An image state above a dielectric film

A film of thickness d = 50 and permittivity 11/9 lies on a metal, so v = 0.025/z + 0.2475Σ (−0.1)ⁿ⁻¹/(z + 50n) over n ≥ 1. In atomic units H = −½ d²/dz² + V on the continuum z > 0, with a hard wall at 0 and V = −v. Enclose E, the third level.

Bounds are rounded outwards (lower ones down, upper ones up), and coefficients so as to raise the parabola. Gaps and percentages come from the printed numbers.

Near 0, v ≈ 0.025/z + 0.004718, and far out v ≈ 0.25/z − (225/22)/z². Since V ≥ −0.25/z, the Coulomb level with two nodes, n = 3, gives E ≥ −0.25²/(2·3²) = −1/288. V is concave in z², so it lies below the parabola −0.001597 + 0.00000001433z² that touches at z = 180. Its frequency is ω = √0.00000002866, so E ≤ −0.001597 + 5.5ω ≤ −0.000665.

Some values, each from the unrounded v:
z | z·v | V | parabola
4 | 0.0424 | −0.0106 | −0.00160
10 | 0.0641 | −0.00641 | −0.00160
40 | 0.128 | −0.00321 | −0.00157
70 | 0.160 | −0.00228 | −0.00153
100 | 0.179 | −0.00179 | −0.00145
200 | 0.208 | −0.00104 | −0.00102
400 | 0.227 | −5.67e-4 | 6.96e-4
700 | 0.236 | −3.37e-4 | 0.00542

Temple's E ≥ ⟨H⟩ − variance/(ρ − ⟨H⟩) needs a floor ρ under all but three levels. Counting nodes in a staircase below V gives ρ = −0.000768.

Lehmann's and Ritz's bounds from z (1 + (α − 0.025)z)exp(−αz), with a geometric sequence of α chosen afresh in each row. The moments (uncertified) are Ritz's, and the variance is that of the mixture with the highest Temple bound. Gaps are relative to the binding at the best upper bound.
functions | first α | ratio | ⟨z⟩ | ⟨v⟩ | variance | lower | upper | gap/binding | seconds, given the α
3 | 0.028 | 1.2 | 166 | 0.00144 | 1.0e-8 | −0.001085 | −0.001048 | 0.035 | 0.03
4 | 0.03 | 1.3 | 147 | 0.00160 | 1.3e-9 | −0.0010725 | −0.0010683 | 0.0039 | 0.03
5 | 0.03 | 1.2 | 140 | 0.00167 | 2.3e-9 | −0.0010719 | −0.0010706 | 0.0012 | 0.1
7 | 0.03 | 1.2 | 140 | 0.00166 | 2.1e-11 | −0.001071371 | −0.001071358 | 1.2e-5 | 0.04
10 | 0.02 | 1.2 | 140 | 0.00166 | 8.6e-15 | −0.001071360506 | −0.001071360479 | 2.5e-8 | 0.05

So −0.001071360506 ≤ E ≤ −0.001071360479. Half of the variance comes from z < 120 with three functions, and from z < 120 with 10. Relative to the binding energy, the earlier lower bound falls short of the best upper one by 224% (Coulomb). The state is bound by about 29.2 meV, 7.4 nm above the wall on average.

Some low levels:
level | parabola | lower | upper
1 | −0.002536 | −0.0030776 | −0.0030775
2 | −0.001173 | −0.0016586 | −0.0016585
3 | −0.000665 | −0.0010714 | −0.0010713
4 | −0.00042 | −0.0007554 | −0.0007553
The first two levels' upper bounds give binding energies in the ratio 1.9, against 4 for 1/z.